A lower bound worked in full for bromophosphaethyne (BrCP) with P–C–Br at 135°, (4e, 4o)

The model geometry is linear, with these bond lengths in Å: C–P 1.55; C–Br 1.78. From there the angle P–C–Br is set to 135°. H is the Coulomb Hamiltonian of 4 electrons in the 4 natural orbitals of a ¹A′ CASSCF/cc-pVDZ solution, with 26 inner orbitals (20 a′, 6 a″) kept full.

Orbitals (Cs labels; main atomic weights):
1 (a″): π(C–P); P 3p 51%, C 2p 47%
2 (a′): in-plane π(C–P); C 2p 45%, P 3p 42%
3 (a′): in-plane π*(C–P); P 3p 53%, C 2p 36%
4 (a″): π*(C–P); C 2p 49%, P 3p 47%

With E_pq = Σ_σ a†_pσ a_qσ, and leaving out the constant energy of the nuclei and inner orbitals, H = Σ h_pq E_pq + ½ Σ (pq|rs)(E_pq E_rs − δ_qr E_ps). The integrals below, rounded to whole millihartrees (mEh), define this finite model, whose lower bounds say nothing about the continuum. Those not related to them by permutation symmetry are zero.
h₁₁ = −1525, h₂₂ = −1556, h₃₃ = −1305, h₄₄ = −1277, h₁₄ = −127, h₂₃ = 122
(11|11) = 408, (22|22) = 422, (33|33) = 422, (44|44) = 428, (11|22) = 372, (11|33) = 366, (11|44) = 404, (22|33) = 413, (22|44) = 384, (33|44) = 386
(12|12) = 20, (13|13) = 13, (14|14) = 119, (23|23) = 136, (24|24) = 23, (34|34) = 21
(11|14) = 34, (11|23) = −28, (12|13) = −2, (12|24) = 8, (12|34) = −18, (13|24) = −15, (13|34) = 3, (14|22) = 53, (14|23) = −97, (14|33) = 43, (14|44) = 55, (22|23) = −64, (23|33) = −56, (23|44) = −50, (24|34) = −9

Enclose its lowest singlet energy E by a trial state and a certificate short enough to check.

Energy bounds are rounded outwards (lower ones down, upper ones up), and floors on eigenvalues and the certificate's constant are rounded down. Gaps come from the printed energies.

The determinant Φ with occupations |2200⟩ has E₀ = 2h₁₁ + 2h₂₂ + (11|11) + (22|22) + 4(11|22) − 2(12|12) = −3884. These orthogonal functions have its spin:
E₃₂E₄₁Φ, with squared norm 4 and coupling to Φ −2(13|24) + 4(14|23) = −358
E₃₂²Φ/2, with coupling to Φ (23|23) = 136, lies −2h₂₂ + 2h₃₃ − (22|22) + (33|33) − 4(11|22) + 4(11|33) + 2(12|12) − 2(13|13) = 492 above it
E₄₁²Φ/2, with coupling to Φ (14|14) = 119
E₃₁²E₄₂²Φ/4, with coupling to Φ 0
On Φ and these, H − E₀ has the lower triangle [0; −358, 3050; 136, −352, 492; 119, −352, 0, 558; 0, −358, 119, 136, 1072]. The coefficients 1, 0.08, −0.21, −0.16, 0.06 give E ≤ −3884 − 81.3272/1.0989 ≤ −3958.00. Full CI, which is numerically exact, gives E ≤ −3962.609, so the correlation energy E₀ − E is 78.609 mEh.

On 4 electrons, H is a sum over pairs of K = (h + h′)/3 + v, where h and h′ act on the pair's two electrons and v is their repulsion. A singlet has on average 3 singlet and 3 triplet pairs. Each costs at least K's lowest eigenvalue for its spin (the D condition). The normalized pair 11 has 2×(−1525)/3 + 408 = −608.7, and 12 has (−1525 − 1556)/3 + 372 ± 20. Here are K's blocks, as rounded lower triangles, each with a floor on its eigenvalues that was proved by exact elimination.
Singlet 11, 14, 22, 23, 33, 44: [−608.7; −11.8, −411.0; 20.0, 11.3, −615.3; −2.8, −33.0, −33.0, −404.7; 13.0, 4.2, 136.0, −21.7, −448.0; 119.0, 17.9, 23.0, −12.7, 21.0, −423.3] ≥ −694.7
Singlet 12, 13, 24, 34: [−635.0; 10.7, −564.3; 18.7, −115.0, −537.3; −112.0, 3.7, −18.3, −453.7] ≥ −695.8
Triplet 12, 13, 24, 34: [−675.0; 14.7, −590.3; −2.7, 79.0, −583.3; 82.0, 2.3, −0.3, −495.7] ≥ −709.9
Triplet 14, 23: [−649.0; −3.0, −676.7] ≥ −677.1
So E ≥ −3×695.8 − 3×709.9 = −4217.1, a gap of 324% of the correlation energy.

Holes give the Q condition. The full shell has the Fock elements F₁₁ = −1525 + 408 + 2×372 − 20 + 2×366 − 13 + 2×404 − 119 = 1015, F₂₂ = −1556 + 422 + 2×372 − 20 + 2×413 − 136 + 2×384 − 23 = 1025, F₃₃ = −1305 + 422 + 2×366 − 13 + 2×413 − 136 + 2×386 − 21 = 1277, F₄₄ = −1277 + 428 + 2×404 − 119 + 2×384 − 23 + 2×386 − 21 = 1336, F₁₄ = 143 and F₂₃ = −143, and the energy tr(h + F) = −1010. Its 4 holes have −F for h and the same repulsion, and form 3 singlet and 3 triplet pairs.
Singlet 11, 14, 22, 23, 33, 44: [−268.7; −19.3, −260.7; 20.0, 11.3, −261.3; −2.8, −33.0, −23.1, −218.3; 13.0, 4.2, 136.0, −11.8, −429.3; 119.0, 10.4, 23.0, −12.7, 21.0, −462.7] ≥ −523.4
Singlet 12, 13, 24, 34: [−288.0; 17.7, −385.0; 13.3, −115.0, −380.0; −112.0, −1.7, −11.3, −464.0] ≥ −518.8
Triplet 12, 13, 24, 34: [−328.0; 21.7, −411.0; 2.7, 79.0, −426.0; 82.0, 7.7, 6.7, −506.0] ≥ −538.6
Triplet 14, 23: [−498.7; −3.0, −490.3] ≥ −499.7
So E ≥ −1010 − 3×523.4 − 3×538.6 = −4196.0, a gap of 297%.

Subtracting squares first does better. Let γ_pq = ⟨E_pq⟩ and Γ_pq,rs = Σ_στ ⟨a†_pσ a†_qτ a_sτ a_rσ⟩ = Γ_qp,sr = Γ_rs,pq in a real state, so that ⟨H⟩ = Σ h_pq γ_pq + ½ Σ (pr|qs) Γ_pq,rs. ‖B‖² is ⟨B†B⟩ summed over any spin components, and P†_pq = a†_p↑a†_q↓ + a†_q↑a†_p↓ (one term if p = q).
s₁ = ‖E₂₃ − E₁₄ + 0.38E₃₂ − 0.34E₄₁‖² = 0.1156γ₁₁ + 0.1444γ₂₂ + γ₃₃ + γ₄₄ + 1.1156Γ₁₄,₄₁ + 1.1444Γ₂₃,₃₂ + 0.68Γ₁₁,₄₄ − 1.44Γ₁₂,₄₃ − 2.2584Γ₁₃,₄₂ + 0.76Γ₂₂,₃₃
s₂ = ‖P†₂₂ − 0.54P†₂₃ + 0.29P†₃₃‖² = 1.6673 − 1.2916γ₂₂ − 0.3757γ₃₃ + 1.3932γ₂₃ + 0.5Γ₂₂,₂₂ + 0.2916Γ₂₃,₂₃ + 0.2916Γ₂₃,₃₂ + 0.04205Γ₃₃,₃₃ − 1.08Γ₂₂,₂₃ + 0.29Γ₂₂,₃₃ − 0.3132Γ₂₃,₃₃
s₃ = ‖P†₁₂ + 0.27P†₁₃ + 0.21P†₂₄ − 0.2P†₃₄‖² = 2.314 − 1.0729γ₁₁ − 1.0441γ₂₂ − 0.1129γ₃₃ − 0.0841γ₄₄ − 0.312γ₁₄ − 0.456γ₂₃ + Γ₁₂,₁₂ + Γ₁₂,₂₁ + 0.0729Γ₁₃,₁₃ + 0.0729Γ₁₃,₃₁ + 0.0441Γ₂₄,₂₄ + 0.0441Γ₂₄,₄₂ + 0.04Γ₃₄,₃₄ + 0.04Γ₃₄,₄₃ + 0.54Γ₁₂,₁₃ + 0.42Γ₁₂,₂₄ + 0.54Γ₁₂,₃₁ − 0.4Γ₁₂,₃₄ + 0.42Γ₁₂,₄₂ − 0.4Γ₁₂,₄₃ + 0.1134Γ₁₃,₂₄ − 0.108Γ₁₃,₃₄ + 0.1134Γ₁₃,₄₂ − 0.108Γ₁₃,₄₃ − 0.084Γ₂₄,₃₄ − 0.084Γ₂₄,₄₃
s₄ = ‖P†₁₁ + 0.63P†₂₂ + 0.24P†₄₄ + 0.23P†₃₃‖² = 1.5074 − γ₁₁ − 0.3969γ₂₂ − 0.0529γ₃₃ − 0.0576γ₄₄ + 0.5Γ₁₁,₁₁ + 0.19845Γ₂₂,₂₂ + 0.02645Γ₃₃,₃₃ + 0.0288Γ₄₄,₄₄ + 0.63Γ₁₁,₂₂ + 0.23Γ₁₁,₃₃ + 0.24Γ₁₁,₄₄ + 0.1449Γ₂₂,₃₃ + 0.1512Γ₂₂,₄₄ + 0.0552Γ₃₃,₄₄
s₅ = ‖E₂₄ − 0.9E₁₃ + 0.21E₁₂ + 0.12E₄₂‖² = 0.0585γ₂₂ + 0.81γ₃₃ + γ₄₄ − 0.378γ₂₃ + 0.0441Γ₁₂,₂₁ + 0.81Γ₁₃,₃₁ + 1.0144Γ₂₄,₄₂ + 0.0504Γ₁₂,₂₄ − 0.378Γ₁₂,₃₁ − 0.216Γ₁₂,₃₄ + 0.42Γ₁₄,₂₂ − 1.8Γ₁₄,₃₂ + 0.24Γ₂₂,₄₄
s₆ = ‖P†₁₁ − 0.3P†₁₄ + 0.17P†₄₄‖² = 1.2089 − 1.09γ₁₁ − 0.1189γ₄₄ + 0.702γ₁₄ + 0.5Γ₁₁,₁₁ + 0.09Γ₁₄,₁₄ + 0.09Γ₁₄,₄₁ + 0.01445Γ₄₄,₄₄ − 0.6Γ₁₁,₁₄ + 0.17Γ₁₁,₄₄ − 0.102Γ₁₄,₄₄
s₇ = ‖E₁₄ + 0.98E₂₃ + 0.1E₃₂ + 0.06E₄₁‖² = 0.0036γ₁₁ + 0.01γ₂₂ + 0.9604γ₃₃ + γ₄₄ + 1.0036Γ₁₄,₄₁ + 0.9704Γ₂₃,₃₂ + 0.12Γ₁₁,₄₄ + 0.3176Γ₁₂,₄₃ + 1.972Γ₁₃,₄₂ + 0.196Γ₂₂,₃₃
s₈ = ‖P†₂₄ + 0.37P†₁₃ − 0.3P†₁₂ + 0.05P†₃₄‖² = 2.4588 − 0.2269γ₁₁ − 1.09γ₂₂ − 0.1394γ₃₃ − 1.0025γ₄₄ + 0.563γ₁₄ + 0.122γ₂₃ + 0.09Γ₁₂,₁₂ + 0.09Γ₁₂,₂₁ + 0.1369Γ₁₃,₁₃ + 0.1369Γ₁₃,₃₁ + Γ₂₄,₂₄ + Γ₂₄,₄₂ + 0.0025Γ₃₄,₃₄ + 0.0025Γ₃₄,₄₃ − 0.222Γ₁₂,₁₃ − 0.6Γ₁₂,₂₄ − 0.222Γ₁₂,₃₁ − 0.03Γ₁₂,₃₄ − 0.6Γ₁₂,₄₂ − 0.03Γ₁₂,₄₃ + 0.74Γ₁₃,₂₄ + 0.037Γ₁₃,₃₄ + 0.74Γ₁₃,₄₂ + 0.037Γ₁₃,₄₃ + 0.1Γ₂₄,₃₄ + 0.1Γ₂₄,₄₃
s₉ = ‖E₁₃ + 0.94E₂₄ − 0.19E₁₂‖² = 0.0361γ₂₂ + γ₃₃ + 0.8836γ₄₄ − 0.38γ₂₃ + 0.0361Γ₁₂,₂₁ + Γ₁₃,₃₁ + 0.8836Γ₂₄,₄₂ − 0.38Γ₁₂,₃₁ − 0.3572Γ₁₄,₂₂ + 1.88Γ₁₄,₃₂
s₁₀ = ‖P†₂₂ − 0.66P†₁₁ + 0.21P†₃₃ − 0.08P†₄₄‖² = 1.4861 − 0.4356γ₁₁ − γ₂₂ − 0.0441γ₃₃ − 0.0064γ₄₄ + 0.2178Γ₁₁,₁₁ + 0.5Γ₂₂,₂₂ + 0.02205Γ₃₃,₃₃ + 0.0032Γ₄₄,₄₄ − 0.66Γ₁₁,₂₂ − 0.1386Γ₁₁,₃₃ + 0.0528Γ₁₁,₄₄ + 0.21Γ₂₂,₃₃ − 0.08Γ₂₂,₄₄ − 0.0168Γ₃₃,₄₄

In ⟨H⟩ − 124.4s₁ − 47.9s₂ − 25s₃ − 34s₄ − 38s₅ − 42.5s₆ − 22s₇ − 2s₈ − 6.6s₉ − 6s₁₀, these coefficients change:
constant: −1.6673×47.9 − 2.314×25 − 1.5074×34 − 1.2089×42.5 − 2.4588×2 − 1.4861×6 ≥ −254.18
γ₁₁: −1525 − 0.1156×124.4 + 1.0729×25 + 34 + 1.09×42.5 − 0.0036×22 + 0.2269×2 + 0.4356×6 ≈ −1429.24
γ₂₂: −1556 − 0.1444×124.4 + 1.2916×47.9 + 1.0441×25 + 0.3969×34 − 0.0585×38 − 0.01×22 + 1.09×2 − 0.0361×6.6 + 6 ≈ −1467
γ₃₃: −1305 − 124.4 + 0.3757×47.9 + 0.1129×25 + 0.0529×34 − 0.81×38 − 0.9604×22 + 0.1394×2 − 6.6 + 0.0441×6 ≈ −1464.75
γ₄₄: −1277 − 124.4 + 0.0841×25 + 0.0576×34 − 38 + 0.1189×42.5 − 22 + 1.0025×2 − 0.8836×6.6 + 0.0064×6 ≈ −1456.07
γ₁₄: −254 + 0.312×25 − 0.702×42.5 − 0.563×2 ≈ −277.16
γ₂₃: 244 − 1.3932×47.9 + 0.456×25 + 0.378×38 − 0.122×2 + 0.38×6.6 ≈ 205.29
Γ₁₁,₁₁: 204 − 0.5×34 − 0.5×42.5 − 0.2178×6 ≈ 164.44
Γ₁₂,₁₂: 372 − 25 − 0.09×2 = 346.82
Γ₁₂,₂₁: 20 − 25 − 0.0441×38 − 0.09×2 − 0.0361×6.6 ≈ −7.09
Γ₁₃,₁₃: 366 − 0.0729×25 − 0.1369×2 ≈ 363.9
Γ₁₃,₃₁: 13 − 0.0729×25 − 0.81×38 − 0.1369×2 − 6.6 ≈ −26.48
Γ₁₄,₁₄: 404 − 0.09×42.5 ≈ 400.18
Γ₁₄,₄₁: 119 − 1.1156×124.4 − 0.09×42.5 − 1.0036×22 ≈ −45.68
Γ₂₂,₂₂: 211 − 0.5×47.9 − 0.19845×34 − 0.5×6 ≈ 177.3
Γ₂₃,₂₃: 413 − 0.2916×47.9 ≈ 399.03
Γ₂₃,₃₂: 136 − 1.1444×124.4 − 0.2916×47.9 − 0.9704×22 ≈ −41.68
Γ₂₄,₂₄: 384 − 0.0441×25 − 2 ≈ 380.9
Γ₂₄,₄₂: 23 − 0.0441×25 − 1.0144×38 − 2 − 0.8836×6.6 ≈ −24.48
Γ₃₃,₃₃: 211 − 0.04205×47.9 − 0.02645×34 − 0.02205×6 ≈ 207.95
Γ₃₄,₃₄: 386 − 0.04×25 − 0.0025×2 ≈ 385
Γ₃₄,₄₃: 21 − 0.04×25 − 0.0025×2 ≈ 20
Γ₄₄,₄₄: 214 − 0.0288×34 − 0.01445×42.5 − 0.0032×6 ≈ 212.39
Γ₁₁,₁₄: 68 + 0.6×42.5 = 93.5
Γ₁₁,₂₂: 20 − 0.63×34 + 0.66×6 = 2.54
Γ₁₁,₃₃: 13 − 0.23×34 + 0.1386×6 ≈ 6.01
Γ₁₁,₄₄: 119 − 0.68×124.4 − 0.24×34 − 0.17×42.5 − 0.12×22 − 0.0528×6 ≈ 16.07
Γ₁₂,₁₃: −56 − 0.54×25 + 0.222×2 ≈ −69.06
Γ₁₂,₂₄: 16 − 0.42×25 − 0.0504×38 + 0.6×2 ≈ 4.78
Γ₁₂,₃₁: −4 − 0.54×25 + 0.378×38 + 0.222×2 + 0.38×6.6 ≈ −0.18
Γ₁₂,₃₄: −30 + 0.4×25 + 0.216×38 + 0.03×2 ≈ −11.73
Γ₁₂,₄₂: 106 − 0.42×25 + 0.6×2 = 96.7
Γ₁₂,₄₃: −194 + 1.44×124.4 + 0.4×25 − 0.3176×22 + 0.03×2 ≈ −11.79
Γ₁₃,₂₄: −36 − 0.1134×25 − 0.74×2 ≈ −40.32
Γ₁₃,₃₄: 6 + 0.108×25 − 0.037×2 ≈ 8.63
Γ₁₃,₄₂: −194 + 2.2584×124.4 − 0.1134×25 − 1.972×22 − 0.74×2 ≈ 39.25
Γ₁₃,₄₃: 86 + 0.108×25 − 0.037×2 ≈ 88.63
Γ₁₄,₂₂: 16 − 0.42×38 + 0.3572×6.6 ≈ 2.4
Γ₁₄,₃₂: −30 + 1.8×38 − 1.88×6.6 ≈ 25.99
Γ₁₄,₄₄: 110 + 0.102×42.5 ≈ 114.34
Γ₂₂,₂₃: −128 + 1.08×47.9 ≈ −76.27
Γ₂₂,₃₃: 136 − 0.76×124.4 − 0.29×47.9 − 0.1449×34 − 0.196×22 − 0.21×6 ≈ 17.07
Γ₂₂,₄₄: 23 − 0.1512×34 − 0.24×38 + 0.08×6 ≈ 9.22
Γ₂₃,₃₃: −112 + 0.3132×47.9 ≈ −97
Γ₂₄,₃₄: −100 + 0.084×25 − 0.1×2 = −98.1
Γ₂₄,₄₃: −18 + 0.084×25 − 0.1×2 = −16.1
Γ₃₃,₄₄: 21 − 0.0552×34 + 0.0168×6 ≈ 19.22
Sharing each, unrounded, among its equal moments gives new integrals, and a new K.
Singlet 11, 14, 22, 23, 33, 44: [−623.94; 0.79, −607.28; 2.54, 1.70, −623.39; −2.83, −5.00, −5.54, −619.90; 6.01, 4.24, 17.07, −20.20, −560.59; 16.07, 15.52, 9.22, −12.73, 19.22, −545.94] ≥ −628.03
Singlet 12, 13, 24, 34: [−625.69; −0.40, −627.24; 4.55, −0.53, −617.94; −11.76, 2.43, −22.88, −568.62] ≥ −628.03
Triplet 12, 13, 24, 34: [−611.50; −0.22, −574.28; 0.24, −39.78, −568.98; 0.03, 6.19, −6.78, −608.61] ≥ −611.52
Triplet 14, 23: [−515.91; −31.00, −536.54] ≥ −558.90
So E ≥ −254.18 − 3×628.03 − 3×611.52 = −3972.83, a gap of 13%, and with the short trial state −3972.83 ≤ E ≤ −3958.00.

What each square buys, with the weights optimized afresh each time:
square | E ≥ with those up to it | E ≥ with all but it
s₁ | −4047.5 | −4178
s₂ | −4036.6 | −4009.1
s₃ | −4016.8 | −4000.9
s₄ | −3997.0 | −4003.1
s₅ | −3990.6 | −3990.1
s₆ | −3979.5 | −3983.8
s₇ | −3975.7 | −3977.1
s₈ | −3974.6 | −3973.6
s₉ | −3973.6 | −3974.3
s₁₀ | −3972.3 | −3973.6

A semidefinite program over all squares of aa, a†a† and a†a (DQG) certifies −3966.17 (a gap of 4.5%, in 0.03 s). Adding T1 and T2′, the sums of two squares of cubic operators whose three-electron terms cancel, gives −3963.406 (a gap of 1.0%, in 0.09 s).